Young-diagram inequalities for the SU(4) chain of linked tetrahedra

For each n ∈ ℤ, the sites aₙ, bₙ, cₙ and dₙ have four states (colours), P swaps two sites, and

H = Σₙ [4 [P(aₙ, bₙ) + P(aₙ, cₙ) + P(aₙ, dₙ) + P(bₙ, cₙ) + P(bₙ, dₙ) + P(cₙ, dₙ)] + P(dₙ, aₙ₊₁)].

Bound the ground-state energy per cell, e, in exact rationals.

Bounds and percentage ranges are rounded outwards (lower ends down, upper ends up). The gap and percentages come from the printed bounds.

Averaged over n, let x = ⟨P(aₙ, bₙ) + P(aₙ, cₙ) + P(bₙ, dₙ) + P(cₙ, dₙ)⟩/4, y = ⟨P(aₙ, dₙ)⟩, z = ⟨P(bₙ, cₙ)⟩ and u = ⟨P(dₙ, aₙ₊₁)⟩, so that e = 16x + 4y + 4z + u. A block here is two groups of sites, with one coupling inside each and one between them. The sum P(A) of all swaps in a group equals Σ(column − row) over the boxes of its Young diagram, which has at most four rows and is written by row lengths. The swaps across are P(A; B) = P(A ∪ B) − P(A) − P(B), and α⊗β → γ gives the diagrams of A, B and A ∪ B. A block's lowest level, averaged over its images under the lattice's symmetries, is a linear inequality on the means, and a linear program combines these.

Single bonds give x ≥ −1, y ≥ −1, z ≥ −1 and u ≥ −1, so e ≥ −16 − 4 − 4 − 1 = −25. Such blocks of three or four gain nothing in x, y, z and u alone.

Blocks of five sites:
- P(a₁, b₁, c₁, a₂; d₁) is least for [211]⊗[1] → [2111], at −5 + 2 = −3, so 2x + y + u ≥ −3 (the last optimum had −4).
Then e = 14x + (2x + y + u) + 3y + 4z ≥ −14 − 3 − 3 − 4 = −24. An optimal point is x = −1, y = −1, z = −1, u = 0. Such blocks of six gain nothing in x, y, z and u alone.

All two-group blocks of up to six among seven consecutive sites (ordered a₁, b₁, c₁, d₁, a₂, …), with 11 unknowns, stay at −24.

From above, take products of antisymmetrized blocks. A swap is −1 inside one, and between blocks its mean is the chance of equal colours. Periods of 1, 2 and 3 cells were searched.
- Single sites, repeated every cell: give colour 1 to a₁, colour 2 to b₁, colour 3 to c₁ and colour 4 to d₁. Then x = 0, y = 0, z = 0 and u = 0, so e ≤ 0.
- Pairs, repeated every cell: antisymmetrize a₁b₁ in colours {1, 2} and c₁d₁ in colours {3, 4}. Then x = (−2×1 + 2×0)/4 = −1/2, y = 0, z = 0 and u = 0, so e ≤ −8.
- Up to four sites, repeated every cell: antisymmetrize a₁b₁c₁d₁ in a singlet. Then x = −1, y = −1, z = −1 and u = 1/4, so e ≤ −95/4 = −23.75.

Numerically, weighted clusters of 8 sites certify e ≥ −23.7832 (0.3 s for the best cluster tried), and a matrix-product state of bond dimension 32 certifies e ≤ −23.7797 (3 s). The gap between the rational bounds −24 and −95/4 is 0.250, about 0.83% of the best upper bound's depth below the infinite-temperature energy of 6.25. By the numerical bounds, the rational lower bound's own error is 86 to 89% of that gap.

The matrix-product state has x = −0.9987, y = −0.9975, z = −1.0000 and u = 0.1901 (uncertified). Its excess over −24 is the sum of each inequality's slack times its multiplier:

inequality | slack | multiplier | product
x ≥ −1 | 0.0013 | 14 | 0.0182
2x + y + u ≥ −3 | 0.1952 | 1 | 0.1952
y ≥ −1 | 0.0025 | 3 | 0.0075
z ≥ −1 | 0.0000 | 4 | 0.0000

These products, from the rounded means, add up to 0.2209.

With coupling J on the u bonds, e = 16x + 4y + 4z + Ju. Other blocks then matter too:
- 2P(a₁, d₁; b₁) − P(a₁, d₁) is least for [11]⊗[1] → [111], at 2(−3 + 1) − (−1) = −3, tied with [2]⊗[1] → [21], so 4x − y ≥ −3.

J | optimal x, y, z, u | e ≥
0 to 16/3 | −1, −1, −1, 0 | −24
16/3 to 16 | −5/6, −1/3, −1, −1 | −56/3 − J